Effective mass along ∇x from the ground state's density, in a simple cubic lattice with space group Pm3̄n

In the infinite continuum, H = −∇² + (∇²√ρ)/√ρ has ground state √ρ, where

ρ = 1 + 0.2 C₁ + 0.2 C₂
C₁ = cos 2x + cos 2y + cos 2z
C₂ = cos 2x cos y − cos 2x cos z + cyclic

For small k along ∇x the lowest band is φ|k|². Bound φ = m/m*, which is also a mean-field condensate's superfluid fraction at this density. “+ cyclic” adds the two images, under x → y → z → x, of all the terms before it in its sum.

Bounds are rounded outwards (lower ones down, upper ones up). Percentages come from the printed numbers.

For periodic u, the state √ρ exp(iκ(x + u)) has energy κ²J, where J = ⟨ρ|∇(x + u)|²⟩ is a mean over the cell. The best u is exact to order κ², so φ = min J. Subdividing the cell proves 0.39 ≤ ρ ≤ 2.01, so φ ≥ 0.39. By Cauchy–Schwarz, any conserved current also gives a lower bound. A uniform one gives φ ≥ 1/⟨1/ρ⟩ ≥ 0.87, and straight streamlines (Leggett) the mean of each line's harmonic mean, φ ≥ 0.93. At fixed x, ρ averages to 1 + 0.2 cos 2x, so the best u(x) gives the harmonic mean of that, φ ≤ 0.980.

Any u has a residual r = ∇·ρ∇(x + u), and correcting it would lower J by exactly ⟨r (−∇·ρ∇)⁻¹ r⟩. Replacing ρ there by its extremes puts the minimum between J − R/0.39 and J − R/2.01, where R = ⟨r (−∇²)⁻¹ r⟩. These 24 waves are needed, with −∇²f = tf:

wave | t | mean square
f₁ = sin 2x | 4 | 1/2
f₂ = sin 2x cos y − sin 2x cos z | 5 | 1/2
f₃ = sin x cos 2y − sin x cos 2z | 5 | 1/2
f₄ = sin x cos y + sin x cos z | 2 | 1/2
f₅ = sin 2x cos y cos z | 6 | 1/8
f₆ = sin x cos 2y cos z + sin x cos y cos 2z | 6 | 1/4
f₇ = sin 2x cos 2y + sin 2x cos 2z | 8 | 1/2
f₈ = sin 2x cos 2y cos z − sin 2x cos y cos 2z | 9 | 1/4
f₉ = sin 3x cos y + sin 3x cos z | 10 | 1/2
f₁₀ = sin x cos 3y + sin x cos 3z | 10 | 1/2
f₁₁ = sin 2x cos 2y cos 2z | 12 | 1/8
f₁₂ = sin 3x cos 2y − sin 3x cos 2z | 13 | 1/2
f₁₃ = sin 2x cos 3y − sin 2x cos 3z | 13 | 1/2
f₁₄ = sin 3x cos 2y cos z + sin 3x cos y cos 2z | 14 | 1/4
f₁₅ = sin 2x cos 3y cos z + sin 2x cos y cos 3z | 14 | 1/4
f₁₆ = sin x cos 3y cos 2z + sin x cos 2y cos 3z | 14 | 1/4
f₁₇ = sin 4x | 16 | 1/2
f₁₈ = sin 4x cos y − sin 4x cos z | 17 | 1/2
f₁₉ = sin x cos 4y − sin x cos 4z | 17 | 1/2
f₂₀ = sin 4x cos y cos z | 18 | 1/8
f₂₁ = sin 3x cos 3y + sin 3x cos 3z | 18 | 1/2
f₂₂ = sin x cos 4y cos z + sin x cos y cos 4z | 18 | 1/4
f₂₃ = sin 4x cos 2y + sin 4x cos 2z | 20 | 1/2
f₂₄ = sin 2x cos 4y + sin 2x cos 4z | 20 | 1/2

∇x·∇C₁ = −2 f₁ and ∇x·∇C₂ = −2 f₂ + f₃. So u = 0 has r = −0.4 f₁ − 0.4 f₂ + 0.2 f₃ and R = 0.4²×(1/2)/4 + 0.4²×(1/2)/5 + 0.2²×(1/2)/5 ≈ 0.04000, giving 0.897 ≤ φ ≤ 0.981, which gains nothing from below. Next vary u in f₁, f₂ and f₃.

−∇·(C₁∇f₁) = 4 f₇ + 4 f₁₇
−∇·(C₂∇f₁) = −f₃ + 4 f₈ − 3 f₁₂ + 4 f₁₈
−∇·(C₁∇f₂) = (3/2) f₂ − 5 f₈ + (7/2) f₁₃ + (9/2) f₁₈
−∇·(C₂∇f₂) = −(1/4) f₄ + 3 f₅ + (3/2) f₆ − 2 f₇ − (5/4) f₉ − (5/4) f₁₀ − 6 f₁₁ + (7/2) f₁₄ + (7/2) f₁₅ + 4 f₁₇ − 9 f₂₀ − (9/4) f₂₁ + (5/2) f₂₃
−∇·(C₁∇f₃) = −(3/2) f₃ + (7/2) f₁₂ + (9/2) f₁₉
−∇·(C₂∇f₃) = −f₁ + (1/4) f₄ + (5/4) f₉ − (5/4) f₁₀ + 6 f₁₁ − (7/2) f₁₄ − (7/2) f₁₆ + (9/4) f₂₁ + (9/2) f₂₂ − (5/2) f₂₄

With coefficients c₁, c₂ and c₃, J = 1 + 0.4 c₁ + 0.4 c₂ − 0.2 c₃ + 2 c₁² − 0.2 c₁c₃ + 2.65 c₂² + 2.35 c₃². Near its minimum, u = −0.098 f₁ − 0.075 f₂ + 0.038 f₃ has J ≈ 0.96145 and
r = −0.0004 f₁ − 0.0025 f₂ + 0.0018 f₃ − 0.00565 f₄ + 0.045 f₅ + 0.0225 f₆ + 0.0484 f₇ + 0.0034 f₈ − 0.02825 f₉ − 0.00925 f₁₀ − 0.1356 f₁₁ − 0.0854 f₁₂ + 0.0525 f₁₃ + 0.0791 f₁₄ + 0.0525 f₁₅ + 0.0266 f₁₆ + 0.1384 f₁₇ + 0.1459 f₁₈ − 0.0342 f₁₉ − 0.135 f₂₀ − 0.05085 f₂₁ − 0.0342 f₂₂ + 0.0375 f₂₃ + 0.019 f₂₄.
Then R ≈ 0.00253 (its largest parts being 25% from f₁₈, 24% from f₁₇ and 11% from f₁₂), so 0.9549 ≤ φ ≤ 0.9602. The best u has the symmetry of ∇x·∇ρ, and all such waves up to a cutoff give:

symmetrized waves in u | J ≤ | φ ≥ | φ ≤ | width/(1 − φ) | time
4 with t ≤ 5 | 0.9615 | 0.9549 | 0.9602 | 13% | 0.9 ms
10 with t ≤ 10 | 0.9612 | 0.9553 | 0.9601 | 12% | 20 ms
24 with t ≤ 18 | 0.95902 | 0.95846 | 0.95891 | 1.1% | 1 ms
53 with t ≤ 33 | 0.95891 | 0.95864 | 0.95886 | 0.53% | 11 ms
118 with t ≤ 54 | 0.958797 | 0.958775 | 0.958793 | 0.044% | 16 ms
260 with t ≤ 96 | 0.9587883 | 0.9587868 | 0.9587881 | 0.0032% | 45 ms

So 1.0429833 ≤ m*/m ≤ 1.0429848. Second order in ρ − 1 gives 1 − 0.04000, which is provably too high, by about 2.9% of 1 − φ.

Changing the modulation gives:

ρ | second order | certified φ
1 + 0.1 C₁ + 0.1 C₂ | 0.9900 | [0.9900, 0.9901]
1 − 0.1 C₁ − 0.1 C₂ | 0.9900 | [0.9896, 0.9897]
1 + 0.2 C₂ | 0.9800 | [0.9787, 0.9788]
1 + 0.2 C₁ | 0.9800 | [0.9793, 0.9794]